Two qubits with XY exchange, and two modes with bond and quadrature coupling

With Pauli matrices X, Y, Z and untruncated oscillators a and b, in units of a's quantum,
H = 0.5Z₁ + Z₂ − 0.5(X₁X₂ + Y₁Y₂) + a†a + 1.5b†b + 0.15(X₁X₂ + Y₁Y₂)(a + a†) + [0.4iY₁b† + h.c.].
Bound the ground energy E from below, by sums of squares and by constraints on the ground state's moments.

Bounds are rounded outwards (lower ones down, upper ones up). Gaps and percentages come from the printed numbers, unless stated otherwise.

H is real and commutes with Z₁Z₂(−1)^(b†b). A Ritz state with up to 6 quanta gives E ≤ −1.57439532, which is S ≈ 0.0744 below the uncoupled level at −1.500. Dropping the squares A†A with A = 0.15(X₁X₂ + Y₁Y₂) + a and 1.5A†A with A = (4/15)iY₁ + b leaves −91/600 + 0.5Z₁ + Z₂ − 0.5(X₁X₂ + Y₁Y₂) + 0.045Z₁Z₂, so E ≥ −1.6067, a gap of 0.43 S.

Any other squares A†A may be dropped too, if what remains acts on the qubits alone. Letting A combine a, a†, b, b† and qubit operators of the same symmetry gives −1.5778, closing 89% of that gap. Further terms in A, the best pair first, with the runners-up in brackets:
Z₁X₂b and Z₁X₂b†: −1.5760, 95% closed (in their place, the pair with Z₁X₂a would reach about −1.5760 and that with iZ₁Y₂b −1.5760).
iY₂b and iY₂b†: −1.57480, 99% closed (in their place, the pair with X₂b would reach about −1.57481 and that with Z₁Z₂b −1.57498).
Y₁Y₂a and Y₁Y₂a†: −1.57458, 99% closed (in their place, the pair with iX₁Y₂a would reach about −1.57460 and that with iY₁X₂a −1.57461).
Z₁a and Z₁a†: −1.574437, 99.9% closed (in their place, the pair with iX₁Y₂a would reach about −1.574437 and that with X₁X₂a −1.574440).

Pruned and rounded, such a certificate is H = R + Σ Qᵢⱼvᵢ†vⱼ, with Q positive semidefinite and given by its lower triangle:
v = (1, Z₂, X₁X₂, iY₁X₂, a, iY₂b, Y₁Y₂a, Z₁X₂b, Z₁X₂b†),
Q = [0.333; 0.33, 0.334; −0.199, −0.182, 0.304; 0.197, 0.197, −0.234, 0.226; 0, −0.005, 0.15, −0.147, 0.769; 0, 0, 0, 0, 0, 0.001; 0.15, 0.147, 0, 0.005, 0, 0, 0.231; −0.044, 0.045, 0.35, −0.05, 0, 0, 0, 1.485; 0.044, 0.045, −0.05, 0.05, 0, 0, 0, 0, 0.014].
Expanding reproduces H's terms with oscillators, here up to adjoints:
iY₁b: −0.35 − 0.05 = −0.4
X₁X₂a: 0.15
Y₁Y₂a: 0.15
a†a: 0.769 + 0.231 = 1
b†b: 0.001 + 1.485 + 0.014 = 1.5
Z₂a: −0.005 + 0.005 = 0
X₁b: −0.05 + 0.05 = 0
iY₁X₂a: −0.147 + 0.147 = 0
Z₁X₂b: −0.044 + 0.044 = 0
iZ₁Y₂b: 0.045 − 0.045 = 0
What remains is R = −1.211 + 0.032Z₁ + 0.34Z₂ − 0.102X₁X₂ − 0.106Y₁Y₂, whose lowest eigenvalue gives E ≥ −1.584. This short version closes 70% of the first gap.

Allowing every A that is linear in the oscillators is the same as minimizing ⟨H⟩ over moments of degree 2 with all ⟨A†A⟩ ≥ 0, and gives −1.574406. An eigenstate also has ⟨[H, O]⟩ = 0, which that optimum violates. For example, with shares from unrounded bounds:
[H, Y₁Y₂a²] = −0.3a + 0.3Z₁Z₂a − iX₁Y₂a² − 2iY₁X₂a² − 2Y₁Y₂a² has the mean 0.0012. Imposed alone, it closes under 1% of what is left.
[H, Y₁Y₂b²] = −0.8iY₂b − iX₁Y₂b² − 2iY₁X₂b² − 3Y₁Y₂b² has the mean −5.0e-4. Imposed alone, it closes under 1% of what is left.
[H, Y₁Y₂a] = −0.15 + 0.15Z₁Z₂ − iX₁Y₂a − 2iY₁X₂a − Y₁Y₂a has the mean 2.3e-4. Imposed alone, it closes under 1% of what is left.
A ground state has ⟨O†[H, O]⟩ ≥ 0 as well, since O cannot lower its energy. The cases that limit the fourth moments are
O = a²: ⟨0.3(X₁X₂a†²a + Y₁Y₂a†²a) + 2a†²a²⟩ ≤ 0.
O = ab: ⟨0.4iY₁a†b†a + 0.15(X₁X₂a†b†b + Y₁Y₂a†b†b) + 2.5a†b†ab⟩ ≤ 0.
O = b²: ⟨0.8iY₁b†²b + 3b†²b²⟩ ≤ 0.

In the table O runs over the products whose commutator fits the degree, and ⟨Oᵢ†[H, Oⱼ]⟩ is a positive matrix.
constraints | moments | lower bound | gap/S | time
degree 2: squares | 65 | −1.574406 | 1.4e-4 | 10 ms
and [H, O] | 65 | −1.5744010 | 7.6e-5 | 20 ms
and O†[H, O] | 65 | −1.5744010 | 7.6e-5 | 40 ms
degree 4: squares alone | 291 | −1.574406 | 1.4e-4 | 0.2 s
and O†[H, O] for O = a², ab, b² | 291 | −1.57439537 | 6.7e-7 | 0.1 s
and [H, O] | 291 | −1.57439535 | 4.0e-7 | 0.2 s
and O†[H, O] | 291 | −1.57439533* | 1.3e-7 | 0.5 s
*Proved, but the solver was too inaccurate to tell whether these constraints give more.
Squares of degree 4 alone gain nothing, as their quartic terms cannot cancel. The solver's residuals are bounded with the ground state's ‖aᵏψ‖ ≤ 0.3ᵏ and ‖bᵏψ‖ ≤ (4/15)ᵏ, which follow from taking those powers for O. Maximizing ⟨H⟩ under the last row's constraints gives E ≤ −1.5743953 with no trial state.

With ⟨H⟩ held below the Ritz bound, the sixth row encloses these moments of the equal mixture of ground states:
moment | first row's optimum (uncertified) | proved
⟨Z₁⟩ | −0.933 | [−0.9331, −0.9330]
⟨Z₂⟩ | −0.994 | [−0.9938, −0.9937]
⟨X₁X₂⟩ | 0.006 | [0.0057, 0.0058]
⟨Y₁Y₂⟩ | 0.034 | [0.0337, 0.0338]
⟨iY₁b⟩ | 0.189 | [0.1890, 0.1891]
⟨X₁X₂a⟩ | −0.002 | [−0.0018, −0.0017]
⟨Y₁Y₂a⟩ | −0.005 | [−0.0047, −0.0046]
⟨a²⟩ | 0.001 | [0.0009, 0.0010]
⟨a†a⟩ | 3e-4 | [0.0003, 0.0004]